Bose–Hubbard model on the zigzag chain at filling 1/3

Each site of the infinite zigzag chain (short bonds join i to i + 1, and long bonds i to i + 2) holds any number of bosons, n = b†b. A site has 2 short bonds and 2 long bonds.
H = −Σ_short K_ij − ½ Σ_long K_ij + Σ u_i, with K_ij = b_i†b_j + h.c. and u = 6n(n − 1).
Bound e, the lowest energy per site at mean density ⟨n⟩ = 1/3.

Bounds and percentage ranges are rounded outwards (lower ends down, upper ends up). Gaps and other percentages come from the printed numbers.

Anderson's bound writes H as a sum of overlapping cluster Hamiltonians h, each at least its lowest level. A chemical potential handles the density: replacing u by v = u + 3n shifts e by 1. Each h conserves N = Σ n, so small N can be diagonalized (levels at or near the minimum are rounded down, to certified floors). For the tail of large N, h is bounded by a sum of one-site floors, since ±K_ij ≤ n_i + n_j.
A short bond has h = −K₁₂ + (1/3)(v₁ + v₂). On |1, 1⟩, |2, 0⟩ (symmetrized) it is [2, −2; −2, 6]. For N = 0…2 the lowest levels are 0, −0.0001, 1.172. For whole n the floor is 2n² − 2n ≥ 0 on each end, so h ≥ 0 for all N.
A long bond has 1/2 times the h of a short bond.
So e ≥ −1 − 0.0001 − 0.0001 ≥ −1.001.

For the star of bonds around a site, let h be 0.52u + 1.03n at the centre, plus the mean of 0.29u + 0.66n − K over its 2 short neighbours, plus the mean of 0.19u + 0.3n − 0.5K over its 2 long neighbours. For N = 0…5 the lowest levels are 0, −0.2192, −0.218, −0.086, 0.21, 0.914. For whole n the floor is 3.12n² − 3.59n ≥ n − 1.47 on the centre, 0.87n² − 1.04n ≥ n − 1.17 on each of 2 tips and 0.57n² − 0.67n ≥ n − 1.1 on each of 2 tips, so h ≥ N − 6.01, which is at least −0.01 from N = 6 on. The stars add up to H with u replaced by u + 1.99n, so e ≥ −199/300 − 0.2192 ≥ −0.883.

Trial states bound e from above. The best Gutzwiller product of one-site states that was found has probabilities P(0), P(1), … ≈ 0.673, 0.321, 0.006, <0.001, … with |⟨b⟩| = 0.53. From its unrounded amplitudes, on-site energy 0.0771 and hopping −0.8395 give e ≤ −0.762. Products of clusters of 2 sites, holding 1/2 of the short bonds, give −0.775. Matrix-product states of bond dimension 2, 4, 8 and 12 give −0.824, −0.831, −0.832 and −0.832.

In the table, a cluster's bonds first have equal weights within a class, each with its share of its ends. Then each u, n and bond gets its own weight. The chemical potential is optimized for every entry. Sectors up to the listed N (lower for a row's smaller clusters) are certified one by one, on symmetric states, which hold the lowest level by Perron–Frobenius. A double star is a bond and every bond that touches it. A star's rim is the bonds among its tips. 'With all neighbours' adds every adjacent site, and all bonds among them. An asterisk means that the tail's floor is reached, so a higher N could do better. Gaps from the reweighted bounds to −0.832 are relative to T = 0.882, the size of the hopping energy in the matrix-product state.
clusters | sites | N ≤ | states in the largest sector | e ≥ (equal) | e ≥ (reweighted) | gap | seconds
bonds | 2, 2 | 24 | 13 | −1.001 | −1.001 | 19% | 0.2
triangles | 3 | 4 | 9 | −1.001 | −1.001 | 19% | 0.05
two triangles on one bond | 4 | 5 | 28 | −0.899 | −0.898 | 7.5% | 0.07
stars | 5 | 6 | 80 | −0.883 | −0.882 | 5.7% | 0.1
stars with their rims | 5 | 6 | 110 | −0.881 | −0.878 | 5.2% | 0.2
6 consecutive sites | 6 | 7 | 396 | −0.886 | −0.877 | 5.1% | 0.4
double stars | 6, 7 | 8 | 1519 | −0.876 | −0.860* | 3.2% | 0.9
triangles with all neighbours | 7 | 8 | 1519 | −0.865 | −0.859 | 3.1% | 0.6
bonds with all neighbours | 6, 7 | 8 | 1519 | −0.874 | −0.859 | 3.1% | 1
8 consecutive sites | 8 | 11 | 15912 | −0.861 | −0.853 | 2.4% | 3
9 consecutive sites | 9 | 15 | 245322 | −0.864 | −0.856 | 2.7% | 260
10 consecutive sites | 10 | 13 | 248710 | −0.854 | −0.847 | 1.7% | 200

Once averaged over the lattice's symmetries, a state has the same ⟨n⟩, ⟨u⟩ and ⟨K⟩ throughout each class, and reweighting exploits that. The optimum of the equally weighted 10 consecutive sites has these uncertified averages:
part | averages | its best share of the class's u or K
α: 2 sites of degree 2 | ⟨n⟩ = 0.34, ⟨u⟩ = 0.034 | 0.03
β: 2 sites of degree 3 | ⟨n⟩ = 0.35, ⟨u⟩ = 0.041 | 0.09
γ: 2 sites of degree 4 | ⟨n⟩ = 0.33, ⟨u⟩ = 0.048 | 0.23
δ: 2 sites of degree 4 | ⟨n⟩ = 0.32, ⟨u⟩ = 0.048 | 0.29
ε: 2 sites of degree 4 | ⟨n⟩ = 0.32, ⟨u⟩ = 0.046 | 0.36
2 short bonds α–β | ⟨K⟩ = 0.66 | 0.05
2 long bonds α–γ | ⟨K⟩ = 0.61 | 0.16
2 short bonds β–γ | ⟨K⟩ = 0.63 | 0.14
2 long bonds β–δ | ⟨K⟩ = 0.57 | 0.16
2 short bonds γ–δ | ⟨K⟩ = 0.59 | 0.28
2 long bonds γ–ε | ⟨K⟩ = 0.55 | 0.34
2 short bonds δ–ε | ⟨K⟩ = 0.59 | 0.34
2 long bonds δ–ε | ⟨K⟩ = 0.55 | 0.34
1 short bond ε–ε | ⟨K⟩ = 0.59 | 0.19
After reweighting, ⟨u⟩ = 0.048 on sites, ⟨K⟩ = 0.61 on short bonds and ⟨K⟩ = 0.57 on long bonds. Leaving the weights of n, of u or of the bonds unoptimized gives −0.852, −0.851 or −0.854. With all weights free, also making equivalent sites agree on every P(n) up to n = 4 adds nothing visible. At the reweighted optimum (−0.847) the 10-site cluster has N = 3 and 4 with weights 0.67 and 0.33, and P(n) ≈ 0.671, 0.325, 0.004, <0.001, … on a site of degree 4, against 0.671, 0.325, 0.004, <0.001, … in the matrix-product state. Thus −0.847 ≤ e ≤ −0.832, and the Gutzwiller bound is too high by 7.9% to 9.7% of T.

With the hopping scaled by s, using reweighted triangles with all neighbours:
s | e ≥ | Gutzwiller e ≤ | its largest |⟨b⟩|
1/4 | −0.204 | −0.173 | 0.49
1/2 | −0.416 | −0.359 | 0.51
3/4 | −0.635 | −0.556 | 0.52
5/4 | −1.087 | −0.975 | 0.54
3/2 | −1.318 | −1.194 | 0.54
2 | −1.787 | −1.645 | 0.55
As e is concave in s, the true hopping energy at s = 1 is at least (−1.787 + 0.832)/1 = −0.955 and at most (−0.832 + 0.204)/0.75 < −0.837.